Is there a gap in a chain of 4 species with biased exchange?

Each site of an infinite chain has the states |0⟩, |1⟩, |2⟩, |3⟩, and H = Σhᵢ, where hᵢ acts on 2 consecutive sites as 3P₁ + P₂ + 2P₃ + P₄ + 3P₅ + 3P₆ + P₇, with orthogonal projectors on
P₁: |01⟩ − 3|10⟩
P₂: |02⟩ − 3|20⟩
P₃: |03⟩ − 4|30⟩
P₄: |12⟩ − 2|21⟩
P₅: |13⟩ − 4|31⟩
P₆: 2|23⟩ − 3|32⟩
P₇: the span of |11⟩, |22⟩, |33⟩
Bound Δ, the infimum of the positive spectrum over all finite defects and domain walls between zero-energy states.

All bounds are rounded outwards (lower ones down, upper ones up). The percentage width comes from the printed bounds, as does the percentage after “at least”, which is rounded down.

The moves conserve the counts N(1), N(2) and N(3). Up to period 3, the repeating pattern on which no term acts is 0.

Upper bounds. H maps a finite defect in such patterns only to other shapes and positions of it, and any positive level among these is at least Δ (z is the Bloch phase per step, tried at ±1). A search of hundreds of defects for low levels gave these examples:
- …000 1 000… only hops, in steps of 1. On it 10H = 30 − 9z − 9z⁻¹. At z = 1 this is 6/5.
- …000 3 000… only hops, in steps of 1. On it 17H = 34 − 8z − 8z⁻¹. At z = 1 this is 18/17.
- …000 2 000… only hops, in steps of 1. On it 10H = 10 − 3z − 3z⁻¹. At z = 1 this is 2/5.

On 3 sites, h₁+h₂ splits the strings on which it acts into connected classes. Those with the lowest nonzero levels are:
002 020 200: [[1,−3,0], [−3,10,−3], [0,−3,9]]/10, eigenvalues 0, 7/10, 13/10
011 101 110: [[13,−9,0], [−9,30,−9], [0,−9,37]]/10, characteristic polynomial 100x³ − 800x² + 1819x − 1038, eigenvalues 0.863, 2.73, 4.41
012 021 102 120 201 210: [[5,−4,−9,0,0,0], [−4,9,0,0,−3,0], [−9,0,28,−3,0,0], [0,0,−3,11,0,−4], [0,−3,0,0,12,−9], [0,0,0,−4,−9,35]]/10, eigenvalues 0, 0.702, 0.973, 1.31, 3.15, …
022 202 220: [[11,−3,0], [−3,10,−3], [0,−3,19]]/10, eigenvalues 7/10, 13/10, 2
112 121 211 (and 1 more with this spectrum): [[6,−2,0], [−2,5,−2], [0,−2,9]]/5, eigenvalues 3/5, 7/5, 2
123 132 213 231 312 321: [[1241,−1530,−442,0,0,0], [−1530,2490,0,0,−780,0], [−442,0,1079,−780,0,0], [0,0,−780,4140,0,−1530], [0,−780,0,0,3341,−442], [0,0,0,−1530,−442,3179]]/1105, eigenvalues 0, 0.854, 1.87, 2.68, 3.72, …
223 232 322 (and 1 more with this spectrum): [[25,−18,0], [−18,39,−18], [0,−18,40]]/13, characteristic polynomial 169x³ − 1352x² + 2887x − 1380, eigenvalues 0.671, 2.54, 4.79

A short certificate, checked exactly, is M = 0.58{h₁,h₂} + 0.42{h₂,h₃} + {h₁,h₃} + ΣᵢΣ_P aᵢ(P) g(P) Pᵢ ≥ 0, where h = Σg(P) P:
projector | g | a₁, a₂, a₃ | g − Σa
P₁ | 3 | 1.6, 0.65, 0.39 | 0.36
P₂ | 1 | 0.24, 0.3, 0.1 | 0.36
P₃ | 2 | 0.6, 0.8, 0.24 | 0.36
P₄ | 1 | 0.22, 0.33, 0.09 | 0.36
P₅ | 3 | 0.65, 1.3, 0.69 | 0.36
P₆ | 3 | −0.1, 1.4, 1.34 | 0.36
P₇ | 1 | 0.16, 0.34, 0.14 | 0.36
The anticommutators have total weight 1 at each distance up to 2, as in H², and farther terms commute and have products ≥ 0. So the translates of M add up to at most H² − 0.36H, and Δ ≥ 0.36.

Lower bounds. Let εₘ be the least nonzero level of m consecutive terms with open ends. Terms more than 1 apart commute, so their products are ≥ 0, and ‖h‖ ≤ 3. Squaring the block and adding its translates, as Knabe did, then gives Δ ≥ (mεₘ − 3)/(m − 1), which no length below makes positive. More flexibly, a semidefinite program makes Σᵢⱼhᵢhⱼ/(m − |i − j|) − γΣhᵢ/m + Y⊗1 − 1⊗Y ≥ 0 on the block, where Y acts on the excited states of m − 1 terms, within each class of strings that they connect. Over all translates Y cancels and only distant products are missing, so H² ≥ γH and Δ ≥ γ.
m | largest matrix | εₘ ≥ | in the class of | unknowns in Y | γ | seconds
2 | 6 | 3/5 | 112 | 9 | 0.217 | 0.05
3 | 24 | 0.4740 | 1223 | 126 | 0.399999 | 0.1
4 | 60 | 0.4283 | 01223 | – | not run | 0.05
5 | 180 | 0.4097 | 001223 | – | not run | 0.2

What mattered at m = 3. Each version of that inequality is limited by a worst block state (uncertified), whose products at distance 0, 1, … add up to about the best γ, in units of its energy. With Y = 0 it has 26, 55, 19% of its energy on successive terms, whereas Y forces equal shares.
version | % of its energy in the leading parts of h | products by distance | γ
Y = 0 | P₇: 68, P₄: 23, P₆: 9, the rest: <1 | 1.180, −1.042, 0.005 | 0.142
no products beyond distance 1 | P₄: 55, P₇: 45 | 1.000, −0.654 | 0.345
full | P₂: 100 | 1.000, −0.600, ≈0 | 0.399999

So 0.399999 ≤ Δ ≤ 2/5, a width of under 0.001% of the upper bound. The level ε₅ exceeds Δ by at least 2.4%.